Two-dimensional He⁺ in a harmonic well and in an electric field of 100: a lower bound from the local energy, built term by term

An electron moves in the xz plane at distance r from a nucleus of charge 2 fixed at the origin. A harmonic trap centred on the origin has frequency 20 along z and 0 across. An electric field of 100 is parallel to z. E is the ground-state energy. In atomic units
  H = −∇²/2 + V, with V = −2/r + 100z + 200z².
A large variational calculation gives E ≈ −10.32235 (computed). The task is to prove a lower bound without a basis set.

The configurations are |z| ≤ r. The lowest state is unique and has no nodes, so it is a function of r and z. With Δ = ∇²,
  |∇r|² = 1, |∇z|² = 1, ∇r·∇z = z/r, Δr = 1/r, Δz = 0.

The local energy of φ = exp(−S) is
  W = Hφ/φ = V + ΔS/2 − |∇S|²/2.
For any state ψ of this form, integration by parts gives ⟨ψ|H − W|ψ⟩ = ∫|∇ψ − ψ∇φ/φ|²/2 ≥ 0, so E ≥ inf W (Barta's inequality). Here S must be finite inside the region. It may have cusps, but no kink across a line, which would add a delta function to W. W is concave in the coefficients of S, so optimizing them is a convex problem with one constraint for each configuration, and only a few constraints are active. Adding a multiple of f to S changes W at the rate Δf/2 − ∇S·∇f. It can raise the best bound by at most its coefficient times the sum of these rates, weighted by the active constraints' Lagrange multipliers. Limits are for ε → 0⁺. Where W diverges, the constraint is that its leading coefficient is not negative, and the rates are those of that coefficient. The rates use the printed coefficients. Multipliers and optimized values are only computed. The multipliers add up to 1, apart from those where W diverges, and negligible ones are left out. “Proved” means that W ≥ the bound, with its denominators cleared, was verified rigorously for all configurations by Bernstein subdivision. Proved bounds are rounded down, and the gaps and their percentages come from the bounds and E as printed.

Start with S = αr + βz, for which
  W = (α − 4)/(2r) − α²/2 − β²/2 − αβz/r + 100z + 200z².
With β = 0 and α = 4, E ≥ −20.6 is proved, which leaves a gap of 10 to the computed E.
At the optimum, the active constraints are:
  (1) r = 1/ε + 0.25, z = −0.25 (far away, at 90° to +z): W → −α²/2 − β²/2 − 25/2, multiplier 1
  (2) r = ε, z = 0 (at the origin, at 90° to +z): εW → α/2 − 2, multiplier 8
Constraint (1) lies on r = 1/ε + ℓ, z = −ℓ for some ℓ, where
  W → −α²/2 − β²/2 − 100ℓ + 200ℓ².

Each new term comes from a scan of simple ones, with constants sized from the variational wave function. Every candidate in turn is added, with all the coefficients roughly optimized, and one is picked by how much of the gap it closes, with a penalty for a long Δf. The other candidates shown are sampled afterwards, favouring those that gain, but leaving out any that beat it or nearly tie. Pairs of the candidates shown are tried too, though some may be skipped. A pair is kept only if it looks clearly better than those tried that include the term picked and have no tiny coefficient. The search also tries dropping a term that it added earlier, or changing any constant in it. These tries are reported only when they are adopted.

Round 1. About 45 candidates are tried for a term γf, including these:
  f = z²/(1 + r), Δf = 2/(1 + r) − 5z²/(r(1 + r)²) + 2z²/(1 + r)³.
  f = ln(0.2 + z²), Δf = 2/(0.2 + z²) − 4z²/(0.2 + z²)².
  f = z², Δf = 2.
  f = z/(1 + r), Δf = 2z/(1 + r)³ − 3z/(r(1 + r)²).
  f = z²/(1 + r)², Δf = 2/(1 + r)² − 10z²/(r(1 + r)³) + 6z²/(1 + r)⁴.
  f = r²/(0.3 + r), Δf = 4/(0.3 + r) − 5r/(0.3 + r)² + 2r²/(0.3 + r)³.
With all the coefficients optimized again:
  f | rates at (1), (2) | weighted sum | best γ | bound
  z²/(1 + r) | 0, 0 | 0 | no gain (meaning under about 1% of what is left to gain)
  ln(0.2 + z²) | 2.0, 0 | 2 | 1.5 | −18.1
  z² | 1, 0 | 1 | 4.6 | −16.2
  z/(1 + r) | 0, 0 | 0 | no gain
  z²/(1 + r)² | 0, 0 | 0 | no gain
  r²/(0.3 + r) | −4, 0 | −4 | −1.7 | −17.0
Keep z², so that S = αr + βz + γz².
With γ = 4.6, β = 2.7 and α = 4.1, E ≥ −16.5 is proved, which leaves a gap of 6.2.
At the optimum, the active constraints are:
  (1) r = 1/ε + 0.24, z = −0.24 (far away, at 90° to +z): W → −α²/2 − β²/2 + 12βγ/25 − 72γ²/625 + γ − 312/25, multiplier 0.5
  (2) r = 0.36, z = −0.36 (along −z): multiplier 0.32
  (3) r = 0.021, z = 0.021 (along +z): multiplier 0.18
Constraint (2) lies on r = ℓ, z = −ℓ for some ℓ, where
  W = (α − 4)/(2ℓ) + γ − 100ℓ + 200ℓ² − (α − β + 2γℓ)²/2.

Round 2. About 45 candidates are tried for a term δf, including these:
  f = ln(0.02 + r² − z²), Δf = 2/(0.02 + r² − z²) − 4r²/(0.02 + r² − z²)² + 4z²/(0.02 + r² − z²)².
  f = r²/(1 + r), Δf = 4/(1 + r) − 5r/(1 + r)² + 2r²/(1 + r)³.
  f = z³/r², Δf = 6z/r² − 8z³/r⁴.
  f = z/(0.03 + r²), Δf = 8r²z/(0.03 + r²)³ − 8z/(0.03 + r²)².
  f = z³/(0.1 + r)², Δf = 6z/(0.1 + r)² − 14z³/(r(0.1 + r)³) + 6z³/(0.1 + r)⁴.
  f = ln(0.02 + z²), Δf = 2/(0.02 + z²) − 4z²/(0.02 + z²)².
With all the coefficients optimized again:
  f | rates at (1), (2), (3) | weighted sum | best δ | bound
  ln(0.02 + r² − z²) | 0, 50, 50 | 25 | 0.035 | −16.1
  r²/(1 + r) | −4.1, −1.1, 1.6 | −2.1 | −1.4 | −15.2
  z³/r² | 0, 7.5, −55 | −7.5 | −0.027 | −16.1
  z/(0.03 + r²) | 0, −7.8, −310 | −58 | −0.055 | −14.7
  z³/(0.1 + r)² | 0, 5.2, 2.1 | 2.0 | 0.29 | −15.8
  ln(0.02 + z²) | −3.2, −28, 32 | −4.8 | −0.14 | −15.7
Keep z/(0.03 + r²), so that S = αr + βz + γz² + δz/(0.03 + r²).
With δ = −0.05, γ = 6, β = 3.63 and α = 4, E ≥ −14.9 is proved, which leaves a gap of 4.6.
At the optimum, the active constraints are:
  (1) r = 1/ε + 0.22, z = −0.22 (far away, at 90° to +z): W → −0.5α² − 0.5β² + 0.44βγ − 0.0968γ² + γ − 12.32, multiplier 0.67
  (2) r = 0.4, z = −0.4 (along −z): multiplier 0.25
  (3) r = 0.22, z = 0.22 (along +z): multiplier 0.06
  (4) r = 0.1, z = −0.1 (along −z): multiplier 0.02
  (5) r = ε, z = 0 (at the origin, at 90° to +z): εW → α/2 − 2, multiplier 8.1
Constraint (3) lies on r = ℓ, z = ℓ for some ℓ, where
  W = (α − 4)/(2ℓ) + γ + 100ℓ + 200ℓ² − 4δℓ/(0.03 + ℓ²)² + 4δℓ³/(0.03 + ℓ²)³ − (α + β + 2γℓ + δ/(0.03 + ℓ²) − 2δℓ²/(0.03 + ℓ²)²)²/2.

Round 3. About 40 candidates are tried for a term ηf, including these:
  f = z/(0.3 + r²), Δf = 8r²z/(0.3 + r²)³ − 8z/(0.3 + r²)².
  f = r², Δf = 4. It makes ε²W → −2η² at r = 1/ε, z = 0, so η = 0.
  f = r²/(1 + r).
  f = z³/(1 + r)², Δf = 6z/(1 + r)² − 14z³/(r(1 + r)³) + 6z³/(1 + r)⁴.
  f = z²/(1 + r)².
  f = ln(0.3 + r²), Δf = 4/(0.3 + r²) − 4r²/(0.3 + r²)².
With all the coefficients optimized again:
  f | rates at (1), (2), (3), (4), (5) | weighted sum | best η | bound
  z/(0.3 + r²) | 0, 8.2, −28, 11, 0 | 0.59 | no gain
  r²/(1 + r) | −4, −1.5, −2.1, 1.2, 0 | −3.2 | −1.3 | −12.8
  z³/(1 + r)² | 0, 0.74, −0.62, −0.15, 0 | 0.14 | 2.5 | −14.5
  z²/(1 + r)² | 0, −1.5, −2.4, 0.14, 0 | −0.52 | −7.4 | −13.5
  ln(0.3 + r²) | 0, −5.8, −8.2, 4.8, 0 | −1.8 | −0.64 | −13.9
Keep r²/(1 + r), so that S = αr + βz + γz² + δz/(0.03 + r²) + ηr²/(1 + r).
With η = −1.2, δ = −0.037, γ = 5.2, β = 3.74 and α = 4.1, E ≥ −12.9 is proved, which leaves a gap of 2.6.
At the optimum, the active constraints are:
  (1) r = 0.264, z = −0.264 (along −z): multiplier 0.51
  (2) r = 0.79, z = −0.22 (at 106° to +z): multiplier 0.21
  (3) r = 0.13, z = −0.13 (along −z): multiplier 0.12
  (4) r = 0.16, z = 0.16 (along +z): multiplier 0.11
  (5) r = 0.018, z = 0.018 (along +z): multiplier 0.05

Round 4. About 40 candidates are tried for a term ζf, including these:
  f = ln(0.02 + r² − z²).
  f = ln(0.03 + r²), Δf = 4/(0.03 + r²) − 4r²/(0.03 + r²)².
  f = z²/(0.3 + r), Δf = 2/(0.3 + r) − 5z²/(r(0.3 + r)²) + 2z²/(0.3 + r)³.
  f = r². It makes ε²W → −2ζ² at r = 1/ε, z = 0, so ζ = 0.
  f = z/(0.3 + r²).
  f = z/(0.1 + r)², Δf = 6z/(0.1 + r)⁴ − 6z/(r(0.1 + r)³).
  f = z³/(0.1 + r)³, Δf = 6z/(0.1 + r)³ − 21z³/(r(0.1 + r)⁴) + 12z³/(0.1 + r)⁵.
With all the coefficients optimized again:
  f | rates at (1), (2), (3), (4), (5) | weighted sum | best ζ | bound
  ln(0.02 + r² − z²) | 50, −9.5, 50, 50, 50 | 38 | 0.023 | −12.56
  ln(0.03 + r²) | −7.3, −6.8, 18, −33, 57 | −3.8 | −0.030 | −12.76
  z²/(0.3 + r) | −1.7, 1.1, −0.078, −4.7, 2.0 | −1.1 | −2.4 | −11.55
  z/(0.3 + r²) | 10.5, −1.36, 9.62, −29.2, −23.4 | 1.8 | 0.17 | −12.66
  z/(0.1 + r)² | 8.6, −2.3, 100, −34, −1900 | −83 | −0.0022 | −12.65
  z³/(0.1 + r)³ | 11, −1.1, 14, −26, 13 | 4.8 | 0.046 | −12.64
Keep z²/(0.3 + r), so that S = αr + βz + γz² + δz/(0.03 + r²) + ηr²/(1 + r) + ζz²/(0.3 + r).
With ζ = −2.4, η = −2.5, δ = −0.038, γ = 9.2, β = 3.9 and α = 4.46, E ≥ −11.57 is proved, which leaves a gap of 1.2.

In all, S = 4.46r + 3.9z + 9.2z² − 0.038z/(0.03 + r²) − 2.5r²/(1 + r) − 2.4z²/(0.3 + r)
gives E ≥ −11.57. The gap is 12% of the first one. Optimized, all the terms give −11.55, and leaving out one that was added earlier would give:
  without z²: −16.5
  without z/(0.03 + r²): −14.2
  without r²/(1 + r): −13.4